Raising a lower bound with dressed operators: 6 electrons in 5 orbitals of crotonaldehyde with its C1–C2 bond stretched to 3.80 Å

Crotonaldehyde (C₄H₆O, SMILES C/C=C/C=O, with its heavy atoms numbered from the left), with its C1–C2 bond stretched from 1.48 to 3.80 Å. Its heavy atoms lie in the xy plane. Bond lengths in Å: C2–C3 1.33. We keep 6 electrons in 5 atom-centred combinations of RHF/6-31G orbitals, and freeze the other 32. They are 1 = p(C1→C2), 2 = sp(C2→C1), 3 = p(O), 4 = pz(C2), 5 = pz(C3).

Let a_p and b_p remove an up and a down electron from orbital p, and E_pq = a_p†a_q + b_p†b_q. Then H = Σ h_pq E_pq + ½ Σ (pq|rs) (E_pq E_rs − δ_qr E_ps) is defined by these rounded integrals, with h_pq = h_qp and (pq|rs) = (qp|rs) = (rs|pq). Any others are set to zero. That can drop small repulsion integrals, apart from their mean field, which we add to h. With that and the rounding, this H is only a model of the active space. Energies are in millihartree.
h11 = −1017, h22 = −1736, h33 = −1862, h44 = −1676, h55 = −1629, h12 = −25, h13 = −8, h23 = 18, h45 = −129
(11|11) = 545, (11|22) = 194, (11|33) = 84, (11|44) = 164, (11|55) = 131, (22|22) = 617, (22|33) = 137, (22|44) = 519, (22|55) = 284, (33|33) = 752, (33|44) = 154, (33|55) = 228, (44|44) = 596, (44|55) = 324, (55|55) = 592
(12|12) = 4, (14|14) = 2, (24|24) = 52, (25|25) = 2, (45|45) = 6
(11|12) = −11, (11|45) = −2, (22|12) = −8, (22|45) = −18, (33|12) = −3, (44|12) = −11, (44|45) = −17, (55|12) = −7, (55|13) = −2, (55|23) = −3, (55|45) = −15
(14|24) = 3, (24|25) = −5

E₀ is the lowest energy of this finite-basis H for 6 electrons with total spin 0. ⟨H⟩ is linear in the moments γ_pq = ⟨E_pq⟩ and Γ(pq|rs) = ⟨E_pq E_rs⟩ − δ_qr γ_ps, the spin-free one- and two-electron reduced density matrices (RDMs). As H is real, we can take the state to be real, with γ_pq = γ_qp and Γ(pq|rs) = Γ(rs|pq) = Γ(qp|sr). Minimizing ⟨H⟩ over all values of the moments that meet a chosen set of necessary conditions is a semidefinite program, and gives a lower bound (the variational 2-RDM method, or bootstrap).

Our operators are the excitations E_pq, the triplet excitations M_pq = √6 b_p†a_q, the singlet pairs S_pq = b_q a_p + b_p a_q, the triplet pairs T_pq = √6 a_q a_p, the hole pairs S† and T†, and c_p = √2 a_p and c†. The square roots only clear fractions. Averaging a state over all directions of its spin leaves γ and Γ unchanged, so we always do so, for trial states too. Then γ and Γ determine the averages of our operators' products, through ⟨a_p†a_q⟩ = γ_pq/2, ⟨a_p†b_r†b_s a_q⟩ = [2Γ(pq|rs) + Γ(ps|rq)]/6 and ⟨a_p†a_r†a_s a_q⟩ = [Γ(pq|rs) − Γ(ps|rq)]/6, and the same with a and b exchanged.

The N-representability conditions that we impose are:
- Sum rules, two for the number of electrons and one for the total spin: Σ γ_pp = 6, Σ_r Γ(pq|rr) = 5γ_pq and Σ_r Γ(pr|rq) = −γ_pq.
- The square O†O has ⟨O†O⟩ ≥ 0 for every real combination O of the operators in a chosen basis, so that their moment matrix ⟨A†B⟩ is positive semidefinite. It has a block for each type of operator, and the constant 1 counts as type E. Complete blocks give the P (S, T), Q (S†, T†) and G (E, M) conditions.

For a cubic operator O, the three-body terms cancel in the anticommutator {O†, O} = O†O + OO†, which we take as its square. So ⟨{O†, O}⟩ ≥ 0 is one more condition on the same moments (Erdahl). Cubic operators in the basis get blocks of their own, with entries ⟨{A†, B}⟩. The blocks Ec and Ma hold the products E_pq c_r (spin 1/2) and M_pq a_r (spin 3/2), and if complete they give the T2 condition. Sc and Ta hold S_pq c_r (spin 1/2) and T_pq a_r (spin 3/2), and give T1. Not all are independent, as S_pq c_r + S_qr c_p + S_rp c_q = 0.

This H is small enough to diagonalize, so we do that first. To make a trial state, we take the main kets of the exact lowest state, and optimize and round their amplitudes. This trial state, which we don't normalize, gives an upper bound. In its kets, pq creates the singlet pair a_p†b_q† + a_q†b_p†, and pp creates a_p†b_p†.
ψ = 100|12 33 45⟩ + 67|12 33 55⟩ + 56|12 33 44⟩ + 37|22 33 45⟩ + 34|22 33 55⟩ + 21|11 33 45⟩ + 19|22 33 44⟩ + 16|11 33 44⟩ + 15|15 24 33⟩ + 12|11 33 55⟩ + 4|13 22 45⟩ + 4|13 22 55⟩ − 3|33 44 55⟩ − 2|11 23 45⟩ − 2|11 23 55⟩ + 2|13 22 44⟩ − |11 23 44⟩
Its energy is U ≈ −6486.682, and its correlation energy, counted from the determinant of its most occupied natural orbitals, is 131. The orbitals hold 0.95, 1.05, 2.00, 0.94 and 1.06 electrons. By the gap we mean U minus the lower bound, and by a gain or loss a rise or fall of the lower bound. We also use E₀ to judge our progress and decide when to stop.

We start with every linear and quadratic operator in the basis. The bound is then −6490.52.

The solver's cost grows with the size of the moment matrix, so here we add dressed operators: fixed combinations of up to 7 terms, each of which takes only one row. To find candidates, we take the matrix that each cubic block would have if it were complete, as 1 − θ times its value at the minimizer plus θ times its value in ψ. We search it for small submatrices with a negative eigenvalue, and round the lowest eigenvectors of the most promising. There are three ways to use each: imposing only its own square, adding it to the basis as one operator, so that it can mix with the others in its block, and adding each of its terms separately. Each way includes the one before. At each step we try each candidate as one operator, and keep the one that gains most. Afterwards we compare the three ways for the winner and a random sample of the others. Choices are made before rounding, and ties or very near ties are broken arbitrarily. Gains, losses and computed bounds follow from the rounded gaps, so a very small gain or loss shows as zero. Moments, matrix entries, weights and other diagnostics are each rounded from unrounded values, so they can disagree in the last digits, or show as zero when small. Numbers are computed in floating point unless they are called proved. Proved bounds are rounded outwards, and the windows between them come from the printed numbers, as do percentages. By the minimizer we mean the optimal moments, taken near their analytic centre if they aren't unique.

The dual solution is a certificate: it writes ⟨H⟩ as the bound plus nonnegative terms, such as weighted squares. A term's slack is its value in ψ, so the slacks add up to the gap and show where the bound, or ψ, falls short. In a tight certificate, an operator's square can therefore have a large weight only if the operator nearly annihilates ψ. A certificate's split into squares isn't unique, so squares that we quote in different places can come from different splits. If a square averages to −v at the minimizer, forcing it up to zero should raise the bound by about kv²/2, where k is its stiffness. A new operator often gains more than that, since it allows other squares too. One extra solve gives the stiffness of every square: 1/k = gᵀ(∇²Φ)⁻¹g, where g is the gradient of that average with respect to the independent moments, and Φ = −μ Σ log det is the interior-point solver's barrier, summed over the blocks and scalar inequalities, at the central path's point with μ = gap/200.

Step 1. The gap is 3.84. We try 13 candidates, and show 5.
Slack in each block or other part of the certificate, leaving out any that rounds to zero: E 1.98, M 0.78, S 0.56, S† 0.36, T† 0.16.
Terms with most slack, taking at most one from each block: the square of E15 + 0.72 E24 − 0.6 E14 − 0.4 E35 + … with weight 20 has 1.3; the square of M45 + 0.46 M12 + 0.34 M22 + 0.32 M55 + … with weight 23 has 0.5.
The off-diagonal moments that lower the minimizer's energy most, relative to ψ, are Γ(14|24) = −0.06 (−0.01 in ψ; coefficient 6 in ⟨H⟩, counting every term with this moment), Γ(22|45) = 0.968 (0.960 in ψ; coefficient −36 in ⟨H⟩) and Γ(24|24) = −0.009 (−0.004 in ψ; coefficient 52 in ⟨H⟩).
The minimizer has Γ(15|25) = −0.06 (−0.01 in ψ; coefficient 0 in ⟨H⟩) and Γ(45|54) = 0.699 (0.667 in ψ; coefficient 6 in ⟨H⟩). For A = E15c4, B = E14c5, C = E52c4 and D = E54c2,
⟨{A†, A}⟩ = 2γ11 − Γ(11|44) + 2Γ(15|51) + Γ(44|55) = 0.415
⟨{A†, B}⟩ = −γ11 − Γ(14|41) − Γ(15|51) + Γ(45|54) = 0.697, ⟨{B†, B}⟩ = 2γ11 − Γ(11|55) + 2Γ(14|41) + Γ(44|55) = 0.99
⟨{A†, C}⟩ = 2Γ(15|25) = −0.11, ⟨{B†, C}⟩ = −Γ(15|25) = 0.06, ⟨{C†, C}⟩ = 2γ55 + Γ(22|44) + 2Γ(25|52) − Γ(44|55) = 1.54
⟨{A†, D}⟩ = −Γ(15|25) = 0.06, ⟨{B†, D}⟩ = −Γ(15|25) = 0.06, ⟨{C†, D}⟩ = −γ55 + Γ(24|42) − Γ(25|52) − Γ(45|54) = −1.96, ⟨{D†, D}⟩ = 2γ55 + Γ(22|44) − Γ(22|55) + 2Γ(45|54) = 3.35
So O = A − 0.7B + 0.3C + 0.2D has ⟨{O†, O}⟩ = −0.12, against 0.048 in ψ.
θ | O | ⟨{O†, O}⟩ | in ψ | k | kv²/2 | gain from its square | as one operator | as separate terms
0 | E15c4 − 0.7 E14c5 + 0.3 E52c4 + 0.2 E54c2 | −0.12 | 0.048 | 180 | 1.3 | 0.78 | 0.78 | 1.23
0.7 | E24c5 − 0.6 E25c4 + 0.2 E15c5 | −0.083 | 0.0042 | 860 | 3.0 | 1.73 | 1.73 | 1.97
0 | M21a2 − 0.2 M41a4 | −0.038 | 0.010 | 1200 | 0.87 | 1.22 | 1.22 | 1.56
0.7 | S24c5 − 0.5 S25c4 + 0.5 S44c1 − 0.4 S55c1 + 0.1 S45c1 | −0.13 | 0.002 | 480 | 4.1 | 2.41 | 2.41 | 2.67
0.7 | S24c5 − 0.6 S25c4 + 0.1 S44c1 | −0.085 | 0.0029 | 550 | 2.0 | 1.82 | 1.82 | 2.09
We keep S24c5 − 0.5 S25c4 + 0.5 S44c1 − 0.4 S55c1 + 0.1 S45c1. To see why S55c1 and S44c1 go together, note that (S55c1)†|12 33 44⟩ = (S44c1)†|12 33 55⟩. These kets have amplitudes 56 and 67 in ψ, so they cancel in the adjoint of S55c1 − 0.84 S44c1. Its square averages to 0.072 in ψ, against 1.2 for S55c1 alone.

Step 2. The gap is 1.425. We try 16 candidates, and show 5.
Slack by part: E 0.76, M 0.29, S 0.21, S† 0.10, Sc 0.07.
Terms with most slack: the square of E11 − 0.6 E44 − 0.4 E22 + 0.27 E21 + … with weight 101 has 0.41; the square of M45 + 0.85 M21 + 0.73 M12 + 0.61 M54 + … with weight 14 has 0.21; the square of S45 − 0.92 S44 − 0.61 S55 − 0.14 S22 + … with weight 31 has 0.17.
The minimizer has Γ(11|45) = 0.833 (0.860 in ψ; coefficient −4 in ⟨H⟩) and Γ(15|51) = −0.70 (−0.63 in ψ; coefficient 0 in ⟨H⟩). For A = S11c4, B = S15c2 and C = S11c5,
⟨{A†, A}⟩ = 8 − 8γ11 − 4γ44 + 4Γ(11|11) + 4Γ(11|44) = 0.473
⟨{A†, B}⟩ = 2Γ(15|42) = −0.460, ⟨{B†, B}⟩ = 4 − 2γ11 − 2γ22 − 2γ55 + Γ(11|22) + 2Γ(11|55) + 2Γ(15|51) + Γ(22|55) = 0.50
⟨{A†, C}⟩ = −4γ45 + 4Γ(11|45) = −0.252, ⟨{B†, C}⟩ = 2γ12 − 2Γ(11|12) + 2Γ(15|52) = 0.073, ⟨{C†, C}⟩ = 8 − 8γ11 − 4γ55 + 4Γ(11|11) + 4Γ(11|55) = 0.32
So O = A + 0.8B + 0.5C has ⟨{O†, O}⟩ = −0.057, against 0.030 in ψ.
θ | O | ⟨{O†, O}⟩ | in ψ | k | kv²/2 | gain from its square | as one operator | as separate terms
0.7 | E24c5 − 0.54 E25c4 + 0.3 E51c5 + 0.27 E41c4 + 0.2 E14c4 + 0.15 E33c1 | −0.035 | 0.0055 | 150 | 0.092 | 0.064 | 0.064 | 0.177
0.7 | E24c5 − 0.54 E25c4 + 0.2 E14c4 + 0.04 E41c4 − 0.04 E51c4 | −0.024 | 0.0036 | 1000 | 0.29 | 0.198 | 0.198 | 0.210
0 | E24c5 − 0.4 E25c4 + 0.2 E14c4 − 0.1 E51c4 + 0.07 E41c4 | −0.029 | 0.043 | 340 | 0.14 | 0.083 | 0.083 | 0.210
0 | S11c4 + 0.8 S15c2 + 0.5 S11c5 | −0.057 | 0.030 | 70 | 0.11 | 0.097 | 0.097 | 0.099
0.7 | S22c5 − 0.8 S15c2 − 0.8 S22c4 − 0.7 S11c5 + 0.4 S25c1 + 0.2 S14c2 | −0.14 | 0.020 | 44 | 0.43 | 0.304 | 0.304 | 0.404
We keep S22c5 − 0.8 S15c2 − 0.8 S22c4 − 0.7 S11c5 + 0.4 S25c1 + 0.2 S14c2. Note that S15c2|12 33 45⟩ = S25c1|12 33 45⟩ and S15c2|15 24 33⟩ = −2 S25c1|12 33 45⟩. In ψ, |12 33 45⟩ and |15 24 33⟩ have amplitudes 100 and 15, so they cancel in S15c2 − 0.7 S25c1. Its square averages to 0.039 in ψ, against 0.63 for S15c2 alone.

Step 3. The gap is 1.121. We try 11 candidates, and show 5.
The minimizer has Γ(14|25) = 0.047 (0.012 in ψ; coefficient 0 in ⟨H⟩) and Γ(14|41) = −0.269 (−0.290 in ψ; coefficient 2 in ⟨H⟩). For A = M14a5, B = M11a2 and C = M52a4,
⟨{A†, A}⟩ = 3γ11 − 2Γ(11|44) − 2Γ(11|55) − Γ(14|41) − Γ(15|51) + Γ(44|55) − Γ(45|54) = 0.000
⟨{A†, B}⟩ = Γ(14|25) − Γ(15|24) = 0.022, ⟨{B†, B}⟩ = 3γ11 − 3Γ(11|11) − Γ(11|22) − 2Γ(12|21) = 0.07
⟨{A†, C}⟩ = 3Γ(15|25) = −0.054, ⟨{B†, C}⟩ = Γ(11|45) + 2Γ(14|51) = 0.02, ⟨{C†, C}⟩ = 3γ55 + Γ(22|44) − 2Γ(22|55) − Γ(24|42) − Γ(25|52) − 2Γ(44|55) − Γ(45|54) = 0.87
So O = A − 0.3B + 0.1C has ⟨{O†, O}⟩ = −0.010, against 0.0070 in ψ.
θ | O | ⟨{O†, O}⟩ | in ψ | k | kv²/2 | gain from its square | as one operator | as separate terms
0 | M41a2 + 0.7 M21a4 + 0.7 M51a2 − 0.6 M44a5 + 0.5 M12a4 + 0.4 M21a5 | −0.040 | 0.0079 | 81 | 0.065 | 0.071 | 0.071 | 0.177
0 | M14a5 − 0.3 M11a2 + 0.1 M52a4 | −0.010 | 0.0070 | 460 | 0.023 | 0.026 | 0.026 | 0.140
0.7 | M14a5 − 0.2 M11a2 + 0.04 M52a4 | −0.010 | 0.0009 | 1100 | 0.055 | 0.055 | 0.055 | 0.140
0 | M14a5 − 0.05 M42a4 | −0.0064 | 0.0036 | 3200 | 0.066 | 0.058 | 0.058 | 0.141
0 | S55c4 + 0.2 S22c5 + 0.1 S14c2 | −0.0083 | 0.0019 | 3300 | 0.11 | 0.123 | 0.123 | 0.185
We keep S55c4 + 0.2 S22c5 + 0.1 S14c2.

Step 4. The gap is 0.998. We try 10 candidates, and show 6.
The minimizer has Γ(14|41) = −0.272 (−0.290 in ψ; coefficient 2 in ⟨H⟩). For A = M14a5 and B = M42a4,
⟨{A†, A}⟩ = 3γ11 − 2Γ(11|44) − 2Γ(11|55) − Γ(14|41) − Γ(15|51) + Γ(44|55) − Γ(45|54) = −0.0003
⟨{A†, B}⟩ = 2Γ(14|25) + Γ(15|24) = 0.078, ⟨{B†, B}⟩ = 3γ44 − Γ(22|44) − 2Γ(24|42) − 3Γ(44|44) = 2.38
So O = A − 0.03B has ⟨{O†, O}⟩ = −0.0028, against 0.0011 in ψ.
θ | O | ⟨{O†, O}⟩ | in ψ | k | kv²/2 | gain from its square | as one operator | as separate terms
0 | M41a5 + M51a4 + 0.9 M21a2 + 0.7 M24a5 + 0.5 M11a2 − 0.3 M41a4 | −0.033 | 0.0027 | 23 | 0.013 | 0.015 | 0.015 | 0.043
0 | M21a4 + 0.9 M12a4 − 0.5 M44a5 + 0.4 M21a5 + 0.1 M22a4 | −0.012 | 0.012 | 900 | 0.065 | 0.061 | 0.061 | 0.159
0 | M14a5 − 0.03 M42a4 | −0.0028 | 0.0011 | 7800 | 0.031 | 0.039 | 0.039 | 0.059
0 | S11c4 − S22c4 + 0.6 S22c5 + 0.3 S25c1 | −0.024 | 0.017 | 180 | 0.052 | 0.056 | 0.148 | 0.228
0.7 | S11c4 − 0.8 S22c4 + 0.3 S11c5 − 0.18 S14c2 + 0.18 S25c1 − 0.06 S23c4 − 0.03 S13c4 | −0.021 | 0.0023 | 560 | 0.12 | 0.124 | 0.230 | 0.385
0.7 | S11c4 − 0.8 S22c4 + 0.2 S11c5 − 0.2 S14c2 + 0.2 S25c1 − 0.08 S23c4 | −0.017 | 0.0015 | 690 | 0.10 | 0.099 | 0.259 | 0.382
We keep S11c4 − 0.8 S22c4 + 0.2 S11c5 − 0.2 S14c2 + 0.2 S25c1 − 0.08 S23c4. Note that (S22c4)†|11 33 45⟩ = (S11c4)†|22 33 45⟩. These kets have amplitudes 21 and 37 in ψ, so they cancel in the adjoint of S22c4 − 0.57 S11c4. Its square averages to 0.12 in ψ, against 0.34 for S22c4 alone.

Step 5. The gap is 0.739. We try 15 candidates, and show 5.
Slack by part: E 0.22, M 0.16, S 0.09, S† 0.10, T† 0.01, Sc 0.16.
Off the diagonal, the energy is lowered most by Γ(24|42) = −0.639 (−0.626 in ψ; coefficient 52 in ⟨H⟩), Γ(24|24) = −0.009 (−0.004 in ψ; coefficient 52 in ⟨H⟩), Γ(44|45) = 0.4121 (0.4091 in ψ; coefficient −34 in ⟨H⟩) and γ13 = 0.042 (0.037 in ψ; coefficient −16 in ⟨H⟩).
The minimizer has Γ(24|42) = −0.639 (−0.626 in ψ; coefficient 52 in ⟨H⟩) and Γ(14|41) = −0.280 (−0.290 in ψ; coefficient 2 in ⟨H⟩). For A = M21a2, B = M41a4, C = M51a5 and D = M52a4,
⟨{A†, A}⟩ = 3γ22 − Γ(11|22) − 2Γ(12|21) − 3Γ(22|22) = 0.051
⟨{A†, B}⟩ = −Γ(22|44) − 2Γ(24|42) = 0.2976, ⟨{B†, B}⟩ = 3γ44 − Γ(11|44) − 2Γ(14|41) − 3Γ(44|44) = 1.726
⟨{A†, C}⟩ = −Γ(22|55) − 2Γ(25|52) = −0.347, ⟨{B†, C}⟩ = −Γ(44|55) − 2Γ(45|54) = −2.024, ⟨{C†, C}⟩ = 3γ55 − Γ(11|55) − 2Γ(15|51) − 3Γ(55|55) = 2.371
⟨{A†, D}⟩ = Γ(12|54) + 2Γ(14|52) = −0.055, ⟨{B†, D}⟩ = −2Γ(12|54) − Γ(14|52) = −0.644, ⟨{C†, D}⟩ = Γ(12|54) − Γ(14|52) = 0.70, ⟨{D†, D}⟩ = 3γ55 + Γ(22|44) − 2Γ(22|55) − Γ(24|42) − Γ(25|52) − 2Γ(44|55) − Γ(45|54) = 0.87
So O = A − 0.8B − 0.5C − 0.1D has ⟨{O†, O}⟩ = −0.013, against 0.0043 in ψ.
θ | O | ⟨{O†, O}⟩ | in ψ | k | kv²/2 | gain from its square | as one operator | as separate terms
0 | E24c5 − 0.6 E25c4 + 0.2 E14c4 + 0.04 E41c4 | −0.0072 | 0.0031 | 880 | 0.023 | 0.023 | 0.023 | 0.030
0 | M21a2 + 0.9 M41a5 + 0.9 M51a4 − 0.7 M41a4 + 0.4 M11a2 − 0.3 M51a5 | −0.034 | 0.014 | 10 | 0.006 | 0.005 | 0.005 | 0.050
0 | M21a2 − 0.8 M41a4 − 0.5 M51a5 − 0.1 M52a4 | −0.013 | 0.0043 | 280 | 0.024 | 0.028 | 0.028 | 0.047
0.7 | S24c5 − 0.6 S25c4 + 0.2 S55c1 − 0.1 S44c1 | −0.013 | 0.0003 | 510 | 0.043 | 0.043 | 0.055 | 0.091
0 | S11c2 + 0.03 S12c3 | −0.0032 | 0.0015 | 13000 | 0.067 | 0.060 | 0.114 | 0.115
We keep S11c2 + 0.03 S12c3. Note that S11c2|11 23 45⟩ = S12c3|12 33 45⟩. These kets have amplitudes −2 and 100 in ψ, so they cancel in S11c2 + 0.02 S12c3. Its square averages to 0.0014 in ψ, against 0.0032 for S11c2 alone.

Step 6. The gap is 0.625. We try 15 candidates, and show 6.
Terms with most slack: the square of M45 + 0.8 M21 + 0.56 M55 + 0.48 M12 + … with weight 16 has 0.16; the square of S24c5 − 0.58 S11c2 − 0.5 S25c4 + 0.5 S44c1 + … with weight 17 has 0.08.
The minimizer has Γ(22|22) = 0.166 (0.156 in ψ) and Γ(25|52) = −0.416 (−0.405 in ψ; coefficient 2 in ⟨H⟩). For A = M21a2, B = M41a4, C = M51a5 and D = M52a4,
⟨{A†, A}⟩ = 3γ22 − Γ(11|22) − 2Γ(12|21) − 3Γ(22|22) = 0.0413
⟨{A†, B}⟩ = −Γ(22|44) − 2Γ(24|42) = 0.2682, ⟨{B†, B}⟩ = 3γ44 − Γ(11|44) − 2Γ(14|41) − 3Γ(44|44) = 1.763
⟨{A†, C}⟩ = −Γ(22|55) − 2Γ(25|52) = −0.3076, ⟨{B†, C}⟩ = −Γ(44|55) − 2Γ(45|54) = −2.0315, ⟨{C†, C}⟩ = 3γ55 − Γ(11|55) − 2Γ(15|51) − 3Γ(55|55) = 2.339
⟨{A†, D}⟩ = Γ(12|54) + 2Γ(14|52) = −0.049, ⟨{B†, D}⟩ = −2Γ(12|54) − Γ(14|52) = −0.655, ⟨{C†, D}⟩ = Γ(12|54) − Γ(14|52) = 0.705, ⟨{D†, D}⟩ = 3γ55 + Γ(22|44) − 2Γ(22|55) − Γ(24|42) − Γ(25|52) − 2Γ(44|55) − Γ(45|54) = 0.88
So O = A − 0.8B − 0.5C − 0.12D has ⟨{O†, O}⟩ = −0.0091, against 0.0031 in ψ.
θ | O | ⟨{O†, O}⟩ | in ψ | k | kv²/2 | gain from its square | as one operator | as separate terms
0 | E24c5 − 0.6 E25c4 + 0.2 E14c4 + 0.04 E41c4 − 0.03 E51c4 | −0.0086 | 0.0019 | 730 | 0.027 | 0.024 | 0.024 | 0.026
0 | E24c5 − 0.6 E25c4 + 0.2 E14c4 | −0.0058 | 0.0022 | 680 | 0.011 | 0.011 | 0.011 | 0.012
0.7 | E24c5 − 0.6 E25c4 + 0.2 E14c4 + 0.03 E41c4 − 0.03 E51c4 | −0.0084 | 0.0014 | 730 | 0.026 | 0.023 | 0.023 | 0.026
0 | M21a2 − 0.8 M41a4 − 0.5 M51a5 − 0.12 M52a4 | −0.0091 | 0.0031 | 320 | 0.013 | 0.014 | 0.014 | 0.032
0 | S24c5 − 0.6 S25c4 + 0.1 S55c1 | −0.0086 | 0.00090 | 850 | 0.031 | 0.030 | 0.059 | 0.068
0.7 | S15c4 − 0.9 S24c5 − 0.7 S14c5 + 0.7 S25c4 − 0.7 S55c1 + 0.66 S44c1 + 0.1 S44c2 | −0.047 | 0.0041 | 10 | 0.011 | 0.012 | 0.070 | 0.258
We keep S15c4 − 0.9 S24c5 − 0.7 S14c5 + 0.7 S25c4 − 0.7 S55c1 + 0.66 S44c1 + 0.1 S44c2. Note that S24c5|12 33 45⟩ = S25c4|12 33 45⟩ and S24c5|15 24 33⟩ = −2 S25c4|12 33 45⟩. In ψ, |12 33 45⟩ and |15 24 33⟩ have amplitudes 100 and 15, so they cancel in S24c5 − 0.7 S25c4. Its square averages to 0.014 in ψ, against 0.42 for S24c5 alone.

Step 7. The gap is 0.555. We try 11 candidates, and show 5.
The minimizer has γ11 = 0.936 (0.947 in ψ) and Γ(15|51) = −0.613 (−0.633 in ψ; coefficient 0 in ⟨H⟩). For A = M14a5 and B = M42a4,
⟨{A†, A}⟩ = 3γ11 − 2Γ(11|44) − 2Γ(11|55) − Γ(14|41) − Γ(15|51) + Γ(44|55) − Γ(45|54) = 0.0000
⟨{A†, B}⟩ = 2Γ(14|25) + Γ(15|24) = 0.082, ⟨{B†, B}⟩ = 3γ44 − Γ(22|44) − 2Γ(24|42) − 3Γ(44|44) = 2.31
So O = A − 0.04B has ⟨{O†, O}⟩ = −0.0029, against 0.0021 in ψ.
θ | O | ⟨{O†, O}⟩ | in ψ | k | kv²/2 | gain from its square | as one operator | as separate terms
0 | M14a5 − 0.04 M42a4 | −0.0029 | 0.0021 | 6600 | 0.028 | 0.027 | 0.027 | 0.059
0 | M24a5 − 0.5 M21a2 + 0.4 M41a4 − 0.3 M41a5 − 0.3 M51a4 + 0.3 M51a5 | −0.012 | 0.0081 | 390 | 0.028 | 0.021 | 0.021 | 0.084
0.7 | M24a5 − 0.1 M21a2 − 0.07 M41a5 − 0.05 M51a4 | −0.0034 | 0.00014 | 7300 | 0.042 | 0.032 | 0.032 | 0.051
0 | S55c4 + 0.3 S15c2 − 0.3 S25c1 | −0.0068 | 0.0093 | 670 | 0.015 | 0.012 | 0.082 | 0.134
0.7 | S11c2 + 0.6 S15c4 − 0.55 S44c1 + 0.5 S22c1 + 0.5 S55c1 − 0.3 S14c5 − 0.1 S25c4 | −0.020 | 0.0004 | 490 | 0.10 | 0.092 | 0.137 | 0.195
We keep S11c2 + 0.6 S15c4 − 0.55 S44c1 + 0.5 S22c1 + 0.5 S55c1 − 0.3 S14c5 − 0.1 S25c4.

Step 8. The gap is 0.418. We try 13 candidates, and show 5.
Terms with most slack: the square of M45 + 0.62 M21 + 0.62 M55 + 0.37 M12 + … with weight 13 has 0.11; the square of E44 + 0.98 E22 + 0.49 E54 − 1.75 + … with weight 89 has 0.07; the square of S22† + 0.59 S11† + 0.46 S12† − 0.39 S55† + … with weight 39 has 0.043.
For A = S55c4 and B = S22c5,
⟨{A†, A}⟩ = 8 − 4γ44 − 8γ55 + 4Γ(44|55) + 4Γ(55|55) = 0.0004
⟨{A†, B}⟩ = −4Γ(24|25) = −0.023, ⟨{B†, B}⟩ = 8 − 8γ22 − 4γ55 + 4Γ(22|22) + 4Γ(22|55) = 0.47
So O = A + 0.05B has ⟨{O†, O}⟩ = −0.00073, against 0.00088 in ψ.
θ | O | ⟨{O†, O}⟩ | in ψ | k | kv²/2 | gain from its square | as one operator | as separate terms
0.7 | E15c4 − 0.6 E14c5 + 0.35 E25c5 − 0.17 E24c4 − 0.04 E42c5 + 0.02 E52c5 − 0.01 E45c2 | −0.0044 | 0.00062 | 1300 | 0.013 | 0.009 | 0.009 | 0.013
0.7 | E15c4 − 0.6 E14c5 + 0.36 E25c5 − 0.18 E24c4 − 0.02 E42c5 + 0.02 E52c5 | −0.0041 | 0.00070 | 1200 | 0.010 | 0.007 | 0.007 | 0.011
0 | S22c5 − 0.8 S11c5 + 0.7 S15c2 + 0.2 S14c2 − 0.2 S25c1 + 0.1 S23c4 − 0.06 S35c1 | −0.014 | 0.0056 | 410 | 0.040 | 0.030 | 0.042 | 0.110
0.7 | S44c5 + 0.8 S55c4 + 0.1 S22c4 − 0.03 S24c1 | −0.0068 | 0.00068 | 1500 | 0.035 | 0.022 | 0.025 | 0.039
0 | S55c4 + 0.05 S22c5 | −0.00073 | 0.00088 | 36000 | 0.010 | 0.006 | 0.016 | 0.019
We keep S22c5 − 0.8 S11c5 + 0.7 S15c2 + 0.2 S14c2 − 0.2 S25c1 + 0.1 S23c4 − 0.06 S35c1.

Step 9. The gap is 0.376. We try 12 candidates, and show 5.
Slack by part: E 0.083, M 0.053, S 0.098, S† 0.051, T† 0.005, Sc 0.086.
The minimizer has γ11 = 0.932 (0.947 in ψ) and Γ(15|51) = −0.607 (−0.633 in ψ; coefficient 0 in ⟨H⟩). For A = M14a5, B = M52a4 and C = M52a5,
⟨{A†, A}⟩ = 3γ11 − 2Γ(11|44) − 2Γ(11|55) − Γ(14|41) − Γ(15|51) + Γ(44|55) − Γ(45|54) = 0.0013
⟨{A†, B}⟩ = 3Γ(15|25) = −0.030, ⟨{B†, B}⟩ = 3γ55 + Γ(22|44) − 2Γ(22|55) − Γ(24|42) − Γ(25|52) − 2Γ(44|55) − Γ(45|54) = 0.88
⟨{A†, C}⟩ = −Γ(14|25) − 2Γ(15|24) = −0.047, ⟨{B†, C}⟩ = Γ(22|45) − Γ(24|52) − 3Γ(45|55) = −0.04, ⟨{C†, C}⟩ = 3γ55 − Γ(22|55) − 2Γ(25|52) − 3Γ(55|55) = 1.80
So O = A + 0.04B + 0.03C has ⟨{O†, O}⟩ = −0.0010, against 0.00073 in ψ.
θ | O | ⟨{O†, O}⟩ | in ψ | k | kv²/2 | gain from its square | as one operator | as separate terms
0 | M14a5 + 0.04 M52a4 + 0.03 M52a5 | −0.0010 | 0.00073 | 26000 | 0.013 | 0.010 | 0.010 | 0.017
0 | S22c4 − 0.9 S22c5 − 0.8 S11c4 + 0.6 S44c5 + 0.4 S11c5 + 0.2 S12c5 | −0.023 | 0.026 | 40 | 0.011 | 0.009 | 0.026 | 0.071
0 | S11c4 − S22c4 + 0.7 S22c5 − 0.17 S12c5 | −0.013 | 0.024 | 56 | 0.005 | 0.005 | 0.025 | 0.046
0.7 | S44c5 + 0.8 S22c4 − 0.7 S11c4 − 0.64 S22c5 + 0.3 S11c5 − 0.22 S25c1 | −0.012 | 0.0013 | 280 | 0.020 | 0.018 | 0.031 | 0.065
0.7 | S55c4 + 0.1 S22c5 − 0.08 S22c4 + 0.04 S14c2 + 0.02 S12c5 | −0.0017 | 0.00007 | 26000 | 0.038 | 0.024 | 0.037 | 0.054
We keep S55c4 + 0.1 S22c5 − 0.08 S22c4 + 0.04 S14c2 + 0.02 S12c5.

Step 10. The gap is 0.339. We try 12 candidates, and show 5.
θ | O | ⟨{O†, O}⟩ | in ψ | k | kv²/2 | gain from its square | as one operator | as separate terms
0 | M21a2 − 0.68 M41a4 + 0.6 M42a5 + 0.5 M52a4 − 0.4 M51a5 + 0.1 M21a3 − 0.1 M42a4 | −0.0042 | 0.0049 | 430 | 0.004 | 0.005 | 0.005 | 0.008
0 | M21a2 + 0.5 M42a5 + 0.4 M52a4 − 0.21 M41a4 + 0.1 M21a3 − 0.07 M42a4 | −0.0022 | 0.0025 | 1300 | 0.003 | 0.004 | 0.004 | 0.008
0 | S24c5 + 0.65 S44c1 − 0.56 S55c1 − 0.54 S25c4 − 0.14 S14c5 + 0.04 S55c2 | −0.0052 | 0.0039 | 470 | 0.006 | 0.007 | 0.023 | 0.055
0.7 | S55c2 − 0.95 S44c2 + 0.3 S15c4 + 0.18 S25c4 + 0.16 S35c4 + 0.15 S44c3 − 0.05 S44c1 | −0.0032 | 0.00045 | 4300 | 0.022 | 0.022 | 0.033 | 0.070
0 | S24c5 − 0.6 S25c4 + 0.48 S44c1 − 0.4 S55c1 − 0.13 S14c5 | −0.0029 | 0.0077 | 290 | 0.001 | 0.002 | 0.019 | 0.054
We keep S55c2 − 0.95 S44c2 + 0.3 S15c4 + 0.18 S25c4 + 0.16 S35c4 + 0.15 S44c3 − 0.05 S44c1.

Step 11. The gap is 0.306. We try 12 candidates, and show 5.
θ | O | ⟨{O†, O}⟩ | in ψ | k | kv²/2 | gain from its square | as one operator | as separate terms
0 | E12c2 − 0.415 E11c2 − 0.12 E42c5 − 0.05 E22c1 + 0.045 E21c2 + 0.04 E41c4 − 0.036 E12c1 | −0.00017 | 0.0039 | 16000 | <0.001 | 0.001 | 0.001 | 0.001
0.7 | M14a5 − 0.6 M24a5 + 0.3 M32a3 − 0.27 M11a2 + 0.21 M52a4 + 0.19 M42a5 + 0.004 M51a5 | −0.00090 | 0.000075 | 7200 | 0.003 | 0.004 | 0.004 | 0.007
0 | M14a5 − 0.9 M24a5 + 0.26 M41a5 + 0.22 M51a4 − 0.04 M42a5 | −0.00067 | 0.00021 | 6900 | 0.002 | 0.002 | 0.002 | 0.002
0 | S11c4 − S22c4 + 0.8 S22c5 − 0.6 S11c5 − 0.5 S24c1 + 0.32 S25c1 + 0.23 S14c2 | −0.0073 | 0.0035 | 740 | 0.020 | 0.014 | 0.028 | 0.051
0.7 | S11c4 − 0.97 S22c4 + 0.8 S22c5 − 0.65 S11c5 − 0.41 S24c1 + 0.36 S25c1 + 0.15 S14c2 | −0.0062 | 0.0013 | 570 | 0.011 | 0.010 | 0.022 | 0.051
We keep S11c4 − S22c4 + 0.8 S22c5 − 0.6 S11c5 − 0.5 S24c1 + 0.32 S25c1 + 0.23 S14c2.

Step 12. The gap is 0.278. We try 11 candidates, and show 5.
Terms with most slack: the square of E44 + 0.7 E22 + 0.47 E54 − 1.48 + … with weight 126 has 0.07; the square of S22† + 0.65 S11† + 0.49 S12† − 0.31 S55† + … with weight 43 has 0.039; the square of S11c4 − 0.86 S22c4 + 0.4 S11c5 − 0.36 S15c2 + … with weight 18 has 0.028.
The minimizer has Γ(11|44) = 0.907 (0.902 in ψ) and Γ(12|44) = 0.530 (0.526 in ψ; coefficient −22 in ⟨H⟩). For A = M14a5, B = M24a5, C = M52a4 and D = M42a4,
⟨{A†, A}⟩ = 3γ11 − 2Γ(11|44) − 2Γ(11|55) − Γ(14|41) − Γ(15|51) + Γ(44|55) − Γ(45|54) = 0.00141
⟨{A†, B}⟩ = 3γ12 − 2Γ(12|44) − 2Γ(12|55) − Γ(14|42) − Γ(15|52) = −0.00047, ⟨{B†, B}⟩ = 3γ22 − 2Γ(22|44) − 2Γ(22|55) − Γ(24|42) − Γ(25|52) + Γ(44|55) − Γ(45|54) = 0.0016
⟨{A†, C}⟩ = 3Γ(15|25) = −0.0207, ⟨{B†, C}⟩ = 3Γ(25|25) = −0.009, ⟨{C†, C}⟩ = 3γ55 + Γ(22|44) − 2Γ(22|55) − Γ(24|42) − Γ(25|52) − 2Γ(44|55) − Γ(45|54) = 0.88
⟨{A†, D}⟩ = 2Γ(14|25) + Γ(15|24) = 0.044, ⟨{B†, D}⟩ = 3Γ(24|25) = 0.014, ⟨{C†, D}⟩ = 3γ45 − 2Γ(22|45) − Γ(24|52) − 3Γ(44|45) = 0.07, ⟨{D†, D}⟩ = 3γ44 − Γ(22|44) − 2Γ(24|42) − 3Γ(44|44) = 2.33
So O = A + 0.5B + 0.03C − 0.02D has ⟨{O†, O}⟩ = −0.00057, against 0.000059 in ψ.
θ | O | ⟨{O†, O}⟩ | in ψ | k | kv²/2 | gain from its square | as one operator | as separate terms
0 | M14a5 + 0.5 M24a5 + 0.03 M52a4 − 0.02 M42a4 | −0.00057 | 0.000059 | 21000 | 0.003 | 0.004 | 0.004 | 0.004
0 | S24c5 + 0.8 S15c4 − 0.5 S25c4 − 0.46 S14c5 + 0.46 S55c2 − 0.4 S44c2 + 0.06 S44c1 | −0.0024 | 0.0023 | 1700 | 0.005 | 0.005 | 0.010 | 0.036
0 | S15c4 + 0.7 S55c2 − 0.6 S44c2 − 0.5 S14c5 + 0.26 S24c5 | −0.0013 | 0.0013 | 5400 | 0.005 | 0.005 | 0.008 | 0.013
0.7 | S55c4 + 0.5 S44c5 + 0.08 S11c5 + 0.03 S12c5 − 0.03 S22c5 − 0.018 S11c4 − 0.006 S13c5 | −0.00021 | 0.000010 | 24000 | 0.001 | 0.000 | 0.002 | 0.031
0.7 | S55c4 + 0.65 S44c5 + 0.04 S11c5 + 0.02 S12c5 + 0.01 S22c5 | −0.00019 | 0.000027 | 15000 | <0.001 | 0.000 | 0.002 | 0.009
We keep S24c5 + 0.8 S15c4 − 0.5 S25c4 − 0.46 S14c5 + 0.46 S55c2 − 0.4 S44c2 + 0.06 S44c1.

With 12 dressed operators, the bound is −6486.950 and the gap is 0.268. We stop here to keep the program small. The operators' squares alone would leave a gap of 0.560, and their separate terms (26 operators) would leave 0.216.
For comparison, a greedy search with up to 12 plain operators, which also adds many operators at once and prunes them, picks these, with the gap after each: S24c5 and S25c4 → 2.145; S44c1 → 1.750; S11c2 → 1.457; S45c1 → 1.282; S55c1 → 1.006; S13c2 → 0.856; S11c4, S11c5, S22c4, S22c5 and S25c1 → 0.470.

Completing every cubic block would leave a gap of 0.069.

The sum-of-squares certificate for the conditions that we chose, rounded to rational numbers and verified in exact arithmetic, proves E₀ ≥ −6486.950. These are some of its main squares:
weight | operator | slack
128 | E44 + 0.64 E22 + 0.46 E54 − 1.37 + … | 0.067
49 | S22† + 0.55 S11† + 0.45 S12† + 0.26 S44† + … | 0.025
30 | S45† + 0.85 S55† + 0.66 S44† − 0.17 S11† + … | 0.014
24 | S11 + 0.63 S22 − 0.49 S12 − 0.14 S44 + … | 0.012
24 | S45 − 0.93 S44 − 0.59 S55 − 0.15 S22 + … | 0.010
1.6 | M45 − 0.75 M54 + 0.68 M21 − 0.59 M44 + … | 0.018
The operator S45† + 1.1 S55† puts an electron into the bonding combination of pz(C2) and pz(C3), φ4 + 1.1φ5 (where φ_p is orbital p), which already holds 1.91 electrons. So its square averages to only 0.16 in ψ, against 1.4 for S45† alone.

With the trial state, we have proved −6486.950 ≤ E₀ ≤ −6486.681, a window of 0.269, or 0.21% of ψ's correlation energy. Our earlier diagonalization gave E₀ ≈ −6486.716, so the lower bound is off by 0.234 and the upper by 0.035.